# What squares of pair operators can't prove: 6 electrons in 5 orbitals of metaboric acid with its B–O1–H angle at 80°

Metaboric acid (BHO₂, SMILES OB=O, with its heavy atoms numbered from the left), with its B–O1–H angle set to 80°. Bond lengths in Å: O1–B 1.31; O1–H 0.95. We keep 6 electrons in 5 delocalized RHF/cc-pVDZ orbitals, named by their main parts, and freeze the other 16. Filled in the mean field: 1 = σ(O1–H) + σ(O1–B) + sp(O1), 2 = σ(O1–H) − σ(O1–B), 3 = sp(O1). Empty: 4 = σ*(O1–H) + σ*(O1–B), 5 = σ*(O1–H) − σ*(O1–B). Only the repulsion integrals that round to at least 20 millihartree in size are kept, and the mean field of the others is included in h.

H = Σ h_pq E_pq + ½ Σ (pq|rs) (E_pq E_rs − δ_qr E_ps), where E_pq = a†_p↑ a_q↑ + a†_p↓ a_q↓. It is defined by these rounded integrals, in units of 10 millihartree, with h_pq = h_qp and (pq|rs) = (qp|rs) = (rs|pq). Any others are zero.
h11 = −473, h22 = −388, h33 = −391, h44 = −269, h55 = −262, h12 = 3, h13 = −3, h14 = −59, h15 = 11, h23 = −3, h24 = −15, h25 = −55, h34 = 23, h35 = −20, h45 = −6
(11|11) = 77, (11|22) = 69, (11|33) = 68, (11|44) = 59, (11|55) = 60, (22|22) = 68, (22|33) = 62, (22|44) = 55, (22|55) = 58, (33|33) = 74, (33|44) = 51, (33|55) = 55, (44|44) = 52, (44|55) = 51, (55|55) = 57
(12|12) = 15, (13|13) = 12, (14|14) = 10, (15|15) = 5, (23|23) = 4, (24|24) = 6, (25|25) = 12, (34|34) = 4, (35|35) = 6, (45|45) = 9
(11|13) = −4, (11|14) = 15, (11|15) = −3, (11|23) = 2, (11|24) = 3, (11|25) = 11, (11|34) = −5, (11|35) = 4, (11|45) = 2, (22|14) = 10, (22|15) = −5, (22|24) = 2, (22|25) = 10, (22|34) = −4, (22|35) = 3, (22|45) = 4, (33|12) = −2, (33|13) = 7, (33|14) = 11, (33|24) = 4, (33|25) = 13, (33|34) = −6, (33|35) = 6, (44|12) = 4, (44|13) = −5, (44|14) = 9, (44|15) = −2, (44|25) = 3, (44|34) = −2, (44|35) = 3, (44|45) = 4, (55|13) = −3, (55|14) = 6, (55|15) = −3, (55|25) = 4, (55|45) = 3
(12|15) = 2, (12|24) = −2, (12|25) = −6, (12|34) = 2, (12|35) = 5, (12|45) = 8, (13|24) = 2, (13|25) = 5, (13|35) = 4, (13|45) = 3, (14|24) = 3, (14|25) = 7, (14|34) = −4, (14|35) = 3, (15|23) = 2, (15|24) = 3, (15|34) = 2, (15|45) = −2, (24|25) = 4, (24|45) = −4, (25|34) = −4, (25|35) = 2, (25|45) = −3, (35|45) = 4

Proved bounds are rounded outwards, and gaps and percentages come from the printed numbers. Means, estimates and other approximate numbers below are rounded one at a time, so a list of them can miss its exact total in the last digit, and one that shows as zero may just be small.

A lower bound L on the lowest energy E of 6 electrons is proved by writing H − L as a sum of squares |A|² = A†A, plus terms that vanish for 6 electrons. Suppose that each A is a linear combination of annihilators and products of two annihilators, or is the adjoint of one. These are the D and Q conditions on the two-electron density matrix. How high can L be? It can't exceed the mean of H under any linear rule for taking means that gives 1 the mean 1, those vanishing terms the mean 0, and each such square a nonnegative mean, even if no state has those means. The aim is to build such a rule by hand, with as low an energy as possible, and then to find a square of another type that rules it out.

## How pairs couple

The mean-field determinant Φ = |22200⟩ has the energy −2·473 − 2·388 − 2·391 + 77 + 68 + 74 + 4·69 + 4·68 + 4·62 − 2·15 − 2·12 − 2·4 = −1551. Let P_pp = a_p↓ a_p↑ and P_pq = a_q↓ a_p↑ + a_p↓ a_q↑ remove singlet pairs, and let R_pq = (√2 a_q↑ a_p↑, a_q↓ a_p↑ + a_q↑ a_p↓, √2 a_q↓ a_p↓) remove a triplet pair. Write P12 for P_pq with p = 1 and q = 2, and so on. Each of these operators with p ≠ q is √2 times a normalized one.

H moves a normalized pair from the filled orbitals i, j to the empty orbitals a, b with the amplitude (ia|jb) + (ib|ja) for a singlet and (ia|jb) − (ib|ja) for a triplet, except that each doubly occupied orbital brings a factor 1/√2. Where that factor occurs once, we use 0.7, which keeps the numbers rational and just shrinks that excitation by 1%.

| singlet from | to 44 | to 45 | to 55 |
| --- | --- | --- | --- |
| 11 | 10 | 0 | 5 |
| 12 | 4.2 | 10 | 0 |
| 13 | −5.6 | 5 | 0 |
| 22 | 6 | 5.6 | 12 |
| 23 | 0 | −4 | 2.8 |
| 33 | 4 | 0 | 6 |

| triplet from | to 45 |
| --- | --- |
| 12 | 4 |
| 13 | 1 |
| 23 | 4 |

## A density matrix that no state has

In a real state, each excitation with the amplitude t has to be paid for with a probability t² of being excited. But pair operators can't tell whether several excitations share the same probability. Choose some filled orbitals and as many empty ones, and let Ω be Φ with all the electrons of the first moved into the second. Match the pairs in the first set one-to-one with those in the second, singlets with singlets and triplets with triplets, and let χ be the sum of those pair excitations of Φ, each with the sign that lowers the energy. Then take means with
ρ = (|Φ⟩⟨Φ| + t |χ⟩⟨Φ| + t |Φ⟩⟨χ| + t² |Ω⟩⟨Ω|)/(1 + t²).
With two or more orbitals in each set, this isn't a positive operator. But if A removes two electrons, with the vectors of coefficients x on the chosen filled pairs and y on the chosen empty ones, then |AΦ| ≥ |x|, |AΩ| ≥ |y| and |⟨Aχ|AΦ⟩| ≤ |x||y|. So the mean of |A|² is at least (|x| − t|y|)²/(1 + t²) ≥ 0. The same holds if A adds two, with x and y exchanged, and operators that add or remove one electron don't see χ at all. With v = −⟨χ|H|Φ⟩, which is the sum of the sizes of the matched amplitudes with each triplet counted three times, and Δ for the energy of Ω above Φ, the mean of H lies (2tv − t²Δ)/(1 + t²) below that in Φ. The best t makes this √(Δ²/4 + v²) − Δ/2. Of the choices that empty just one orbital, the table has only the main ones.

| emptied | filled | v for the best matching | Δ | lowering |
| --- | --- | --- | --- | --- |
| 1 | 4 | 10 | 293 | 0.34 |
| 2 | 4 | 6 | 148 | 0.24 |
| 2 | 5 | 12 | 193 | 0.74 |
| 12 | 45 | 10 + 10 + 12 + 3·4 = 44 | 480 | 4.00 |
| 13 | 45 | 10 + 5 + 6 + 3·1 = 24 | 492 | 1.17 |
| 23 | 45 | 12 + 4 + 4 + 3·4 = 32 | 361 | 2.81 |

The best choice has Ω = |00222⟩ and
χ = (−P44†P11 − 0.5 P45†P12 − P55†P22 − 0.5 R45†·R12) Φ.
The best t is the unrounded lowering divided by v, so take t = 0.091. The mean of H is then −1551 − 4.03312/1.008281 ≤ −1554.99, and no proof from these squares can give a higher L.

For comparison, diagonalizing gives E ≈ −1554.14, and solving the semidefinite program shows that the best such proof gives L ≈ −1559.07 (both computed, not proved). So the true correlation energy is about 3.14, these squares allow 8.07, and ρ accounts for 17% of the difference.

## Looking for a square that it makes negative

The flaw in ρ is that one rare event, Ω, supports many excitations at once. An operator that undoes one electron's excitation can see that, because it meets every pair excitation that this electron is part of. So try squares of A + Σ c B, where A is E_ia, or the spin vector S_ia = ½ a_i† σ a_a with σ the Pauli matrices, and each B is an excitation E_bj or S_bj. Here i and j are among the orbitals that Ω empties, and a and b among those that it fills. Leaving out the factor 1/(1 + t²), the mean of |E_ia|² is 2t², from Ω, that of |E_bj|² is 2, from Φ, and that of E_ia†E_bj is t m, where m = ⟨χ|E_ai E_bj|Φ⟩. Different B have no cross terms. The best coefficients are therefore c = −t m/2, and leave (2 − Σ m²/2) t². For spin vectors, with m = ⟨χ|S_ai·S_bj|Φ⟩, each 2 becomes 1.5.

| A | m | lowest mean, divided by t² |
| --- | --- | --- |
| E14 | −2 with E41, −4 with E52 | −8.00 |
| E25 | −4 with E41, −2 with E52 | −8.00 |

The lowest mean is exactly zero for the other choices of A, which are E15, E24, S14, S15, S24 and S25.

So ρ fails the G condition. Take the square |E14 + 0.09 E41 + 0.18 E52|². Its values in Φ, between Φ and χ, and in Ω are 0.081, −0.9 and 2, so its mean is
(0.081 − 1.8 t + 2 t²)/(1 + t²) ≈ −0.066.
A square can't have a negative mean in any state, so no state, pure or mixed, has the one- and two-electron density matrices of ρ.

## What such squares add to the proof

A square can raise L only if it is negative under every rule that reaches L, and it stays useful in a tight proof only if it is nearly zero in the true ground state. These can pull apart, so beside each of the most negative ones, up to five in all, try the same operators with the coefficients that make it smallest in the ground state. The last column is the rise in the best L when that one square is allowed too (computed, not proved).

| operator to square | mean with ρ | mean in the ground state | rise in L |
| --- | --- | --- | --- |
| E14 + 0.09 E41 + 0.18 E52 | −0.066 | 0.047 | 0.19 |
| E14 + 0.03 E41 + 0.04 E52 | −0.018 | 0.002 | 0.36 |
| E25 + 0.18 E41 + 0.09 E52 | −0.066 | 0.047 | 0.17 |
| E25 + 0.04 E41 + 0.06 E52 | −0.024 | 0.005 | 0.08 |

## Result

It is proved that squares of pair operators alone can't give a bound above −1554.99 for this Hamiltonian, which is about 8.5 millihartree below the computed E. With all the squares in the last table they would give about −1558.65, and with every square of a one-electron operator (the full G condition) about −1554.24.

# The same method for 6 electrons in 5 orbitals of metaboric acid with its B–O1–H angle at 100°

Metaboric acid (BHO₂, SMILES OB=O, with its heavy atoms numbered from the left), with its B–O1–H angle set to 100°. Bond lengths in Å: O1–B 1.31; O1–H 0.95. We keep 6 electrons in 5 delocalized RHF/cc-pVDZ orbitals, named by their main parts, and freeze the other 16. Filled in the mean field: 1 = σ(O1–H) + σ(O1–B) + sp(O1), 2 = σ(O1–H) − σ(O1–B), 3 = σ(O1–H) − sp(O1). Empty: 4 = σ*(O1–H) + σ*(O1–B), 5 = σ*(O1–H) − σ*(O1–B). Only the repulsion integrals that round to at least 20 millihartree in size are kept, and the mean field of the others is included in h.

H = Σ h_pq E_pq + ½ Σ (pq|rs) (E_pq E_rs − δ_qr E_ps), where E_pq = a†_p↑ a_q↑ + a†_p↓ a_q↓. It is defined by these rounded integrals, in units of 10 millihartree, with h_pq = h_qp and (pq|rs) = (qp|rs) = (rs|pq). Any others are zero.
h11 = −470, h22 = −393, h33 = −386, h44 = −265, h55 = −265, h13 = 3, h14 = −59, h15 = 16, h24 = −16, h25 = −64, h34 = −26, h35 = 4, h45 = −7
(11|11) = 76, (11|22) = 69, (11|33) = 68, (11|44) = 58, (11|55) = 61, (22|22) = 69, (22|33) = 62, (22|44) = 55, (22|55) = 60, (33|33) = 74, (33|44) = 51, (33|55) = 56, (44|44) = 52, (44|55) = 50, (55|55) = 57
(12|12) = 15, (13|13) = 12, (14|14) = 9, (15|15) = 5, (23|23) = 4, (24|24) = 6, (25|25) = 13, (34|34) = 4, (35|35) = 5, (45|45) = 9
(11|13) = 3, (11|14) = 15, (11|15) = −4, (11|24) = 3, (11|25) = 13, (11|34) = 6, (22|14) = 10, (22|15) = −4, (22|24) = 2, (22|25) = 12, (22|34) = 4, (22|35) = −2, (22|45) = 3, (33|13) = −6, (33|14) = 11, (33|15) = −3, (33|24) = 4, (33|25) = 14, (33|34) = 6, (33|45) = 2, (44|12) = 4, (44|13) = 5, (44|14) = 8, (44|15) = −3, (44|25) = 4, (44|34) = 2, (44|35) = −3, (44|45) = 5, (55|12) = −3, (55|14) = 7, (55|15) = −3, (55|25) = 8, (55|34) = 2
(12|15) = 3, (12|24) = −2, (12|25) = −2, (12|34) = −2, (12|35) = −6, (12|45) = 9, (13|24) = −2, (13|25) = −6, (14|24) = 3, (14|25) = 8, (14|34) = 4, (15|23) = −3, (15|24) = 3, (15|25) = −2, (23|45) = 2, (24|25) = 3, (24|34) = 2, (24|35) = 2, (24|45) = −4, (25|34) = 5, (34|45) = −2, (35|45) = −4

A lower bound L on the lowest energy E of 6 electrons is proved by writing H − L as a sum of squares |A|² = A†A, plus terms that vanish for 6 electrons. Suppose that each A is a linear combination of annihilators and products of two annihilators, or is the adjoint of one.

## How pairs couple

The mean-field determinant Φ = |22200⟩ has the energy −2·470 − 2·393 − 2·386 + 76 + 69 + 74 + 4·69 + 4·68 + 4·62 − 2·15 − 2·12 − 2·4 = −1545.

| singlet from | to 44 | to 45 | to 55 |
| --- | --- | --- | --- |
| 11 | 9 | 0 | 5 |
| 12 | 4.2 | 11 | −2.8 |
| 13 | 5.6 | 0 | 0 |
| 22 | 6 | 4.2 | 13 |
| 23 | 2.8 | 7 | 0 |
| 33 | 4 | 0 | 5 |

| triplet from | to 45 |
| --- | --- |
| 12 | 5 |
| 13 | 0 |
| 23 | −3 |

## A density matrix that no state has

Of the choices that empty just one orbital, the table has only the main ones.

| emptied | filled | v for the best matching | Δ | lowering |
| --- | --- | --- | --- | --- |
| 1 | 4 | 9 | 296 | 0.27 |
| 2 | 5 | 13 | 206 | 0.82 |
| 12 | 45 | 9 + 11 + 13 + 3·5 = 48 | 488 | 4.68 |
| 13 | 45 | 9 + 5 = 14 | 481 | 0.41 |
| 23 | 45 | 13 + 7 + 4 + 3·3 = 33 | 360 | 3.00 |

The best choice has Ω = |00222⟩ and
χ = (−P44†P11 − 0.5 P45†P12 − P55†P22 − 0.5 R45†·R12) Φ.
The best t is the unrounded lowering divided by v, so take t = 0.097. The mean of H is then −1545 − 4.720408/1.009409 ≤ −1549.67, and no proof from these squares can give a higher L.

For comparison, diagonalizing gives E ≈ −1548.08, and solving the semidefinite program shows that the best such proof gives L ≈ −1552.73 (both computed, not proved). So the true correlation energy is about 3.08, these squares allow 7.73, and ρ accounts for 34% of the difference.

## Looking for a square that it makes negative

| A | m | lowest mean, divided by t² |
| --- | --- | --- |
| E14 | −2 with E41, −4 with E52 | −8.00 |
| E25 | −4 with E41, −2 with E52 | −8.00 |

The lowest mean is exactly zero for the other choices of A, which are E15, E24, S14, S15, S24 and S25.

So ρ fails the G condition. Take the square |E14 + 0.1 E41 + 0.19 E52|². Its values in Φ, between Φ and χ, and in Ω are 0.0922, −0.96 and 2, so its mean is
(0.0922 − 1.92 t + 2 t²)/(1 + t²) ≈ −0.075.
A square can't have a negative mean in any state, so no state, pure or mixed, has the one- and two-electron density matrices of ρ.

## What such squares add to the proof

The last column is the rise in the best L when that one square is allowed too (computed, not proved).

| operator to square | mean with ρ | mean in the ground state | rise in L |
| --- | --- | --- | --- |
| E14 + 0.1 E41 + 0.19 E52 | −0.075 | 0.053 | 0.34 |
| E14 + 0.03 E41 + 0.05 E52 | −0.025 | 0.001 | 0.59 |
| E25 + 0.19 E41 + 0.1 E52 | −0.075 | 0.048 | 0.45 |
| E25 + 0.05 E41 + 0.06 E52 | −0.031 | 0.004 | 0.59 |

## Result

It is proved that squares of pair operators alone can't give a bound above −1549.67 for this Hamiltonian, which is about 16 millihartree below the computed E. With all the squares in the last table they would give about −1551.79, and with every square of a one-electron operator (the full G condition) about −1548.16.

# The same method for 6 electrons in 5 orbitals of metaboric acid with its B–O1–H angle at 120°

Metaboric acid (BHO₂, SMILES OB=O, with its heavy atoms numbered from the left), with its B–O1–H angle set to 120°. Bond lengths in Å: O1–B 1.30; O1–H 0.95. We keep 6 electrons in 5 delocalized RHF/cc-pVDZ orbitals, named by their main parts, and freeze the other 16. Filled in the mean field: 1 = σ(O1–H) + σ(O1–B) + sp(O1), 2 = σ(O1–H) − σ(O1–B), 3 = sp(O1). Empty: 4 = σ*(O1–H) + σ*(O1–B), 5 = σ*(O1–H) − σ*(O1–B). Only the repulsion integrals that round to at least 20 millihartree in size are kept, and the mean field of the others is included in h.

H = Σ h_pq E_pq + ½ Σ (pq|rs) (E_pq E_rs − δ_qr E_ps), where E_pq = a†_p↑ a_q↑ + a†_p↓ a_q↓. It is defined by these rounded integrals, in units of 10 millihartree, with h_pq = h_qp and (pq|rs) = (qp|rs) = (rs|pq). Any others are zero.
h11 = −468, h22 = −396, h33 = −384, h44 = −259, h55 = −266, h13 = −3, h14 = −60, h15 = 15, h24 = −15, h25 = −69, h34 = 23, h35 = −3, h45 = −4
(11|11) = 75, (11|22) = 69, (11|33) = 69, (11|44) = 55, (11|55) = 61, (22|22) = 69, (22|33) = 62, (22|44) = 54, (22|55) = 60, (33|33) = 73, (33|44) = 50, (33|55) = 57, (44|44) = 50, (44|55) = 50, (55|55) = 58
(12|12) = 16, (13|13) = 13, (14|14) = 9, (15|15) = 6, (23|23) = 4, (24|24) = 6, (25|25) = 13, (34|34) = 4, (35|35) = 4, (45|45) = 10
(11|13) = −2, (11|14) = 14, (11|15) = −4, (11|24) = 3, (11|25) = 15, (11|34) = −6, (22|14) = 10, (22|15) = −3, (22|24) = 2, (22|25) = 12, (22|34) = −3, (22|35) = 2, (22|45) = 4, (33|13) = 6, (33|14) = 12, (33|15) = −3, (33|24) = 3, (33|25) = 15, (33|34) = −6, (44|12) = 4, (44|13) = −5, (44|14) = 7, (44|15) = −2, (44|25) = 4, (44|34) = −2, (44|35) = 2, (44|45) = 5, (55|12) = −2, (55|14) = 7, (55|15) = −4, (55|25) = 10, (55|34) = −2
(12|15) = 4, (12|24) = −2, (12|25) = −2, (12|35) = 5, (12|45) = 10, (13|14) = −2, (13|25) = 5, (14|24) = 2, (14|25) = 8, (14|34) = −4, (15|23) = 2, (15|24) = 3, (15|25) = −2, (23|45) = −2, (24|25) = 3, (24|34) = −2, (24|35) = −2, (24|45) = −5, (25|34) = −4, (35|45) = 4

A lower bound L on the lowest energy E of 6 electrons is proved by writing H − L as a sum of squares |A|² = A†A, plus terms that vanish for 6 electrons. Suppose that each A is a linear combination of annihilators and products of two annihilators, or is the adjoint of one.

## How pairs couple

The mean-field determinant Φ = |22200⟩ has the energy −2·468 − 2·396 − 2·384 + 75 + 69 + 73 + 4·69 + 4·69 + 4·62 − 2·16 − 2·13 − 2·4 = −1545.

| singlet from | to 44 | to 45 | to 55 |
| --- | --- | --- | --- |
| 11 | 9 | 0 | 6 |
| 12 | 2.8 | 11 | −2.8 |
| 13 | −5.6 | 0 | 0 |
| 22 | 6 | 4.2 | 13 |
| 23 | −2.8 | −6 | 0 |
| 33 | 4 | 0 | 4 |

| triplet from | to 45 |
| --- | --- |
| 12 | 5 |
| 13 | 0 |
| 23 | 2 |

## A density matrix that no state has

Of the choices that empty just one orbital, the table has only the main ones.

| emptied | filled | v for the best matching | Δ | lowering |
| --- | --- | --- | --- | --- |
| 1 | 4 | 9 | 295 | 0.27 |
| 2 | 5 | 13 | 217 | 0.78 |
| 12 | 45 | 9 + 11 + 13 + 3·5 = 48 | 500 | 4.57 |
| 13 | 45 | 9 + 4 = 13 | 478 | 0.35 |
| 23 | 45 | 13 + 6 + 4 + 3·2 = 29 | 356 | 2.35 |

The best choice has Ω = |00222⟩ and
χ = (−P44†P11 − 0.5 P45†P12 − P55†P22 − 0.5 R45†·R12) Φ.
The best t is the unrounded lowering divided by v, so take t = 0.095. The mean of H is then −1545 − 4.6075/1.009025 ≤ −1549.56, and no proof from these squares can give a higher L.

For comparison, diagonalizing gives E ≈ −1547.92, and solving the semidefinite program shows that the best such proof gives L ≈ −1551.98 (both computed, not proved). So the true correlation energy is about 2.92, these squares allow 6.98, and ρ accounts for 40% of the difference.

## Looking for a square that it makes negative

| A | m | lowest mean, divided by t² |
| --- | --- | --- |
| E14 | −2 with E41, −4 with E52 | −8.00 |
| E25 | −4 with E41, −2 with E52 | −8.00 |

The lowest mean is exactly zero for the other choices of A, which are E15, E24, S14, S15, S24 and S25.

So ρ fails the G condition. Take the square |E14 + 0.1 E41 + 0.19 E52|². Its values in Φ, between Φ and χ, and in Ω are 0.0922, −0.96 and 2, so its mean is
(0.0922 − 1.92 t + 2 t²)/(1 + t²) ≈ −0.072.
A square can't have a negative mean in any state, so no state, pure or mixed, has the one- and two-electron density matrices of ρ.

## What such squares add to the proof

The last column is the rise in the best L when that one square is allowed too (computed, not proved).

| operator to square | mean with ρ | mean in the ground state | rise in L |
| --- | --- | --- | --- |
| E14 + 0.1 E41 + 0.19 E52 | −0.072 | 0.052 | 0.30 |
| E14 + 0.03 E41 + 0.05 E52 | −0.024 | 0.001 | 0.58 |
| E25 + 0.19 E41 + 0.1 E52 | −0.072 | 0.047 | 0.48 |
| E25 + 0.05 E41 + 0.06 E52 | −0.030 | 0.002 | 0.77 |

## Result

It is proved that squares of pair operators alone can't give a bound above −1549.56 for this Hamiltonian, which is about 16 millihartree below the computed E. With all the squares in the last table they would give about −1550.94, and with every square of a one-electron operator (the full G condition) about −1548.00.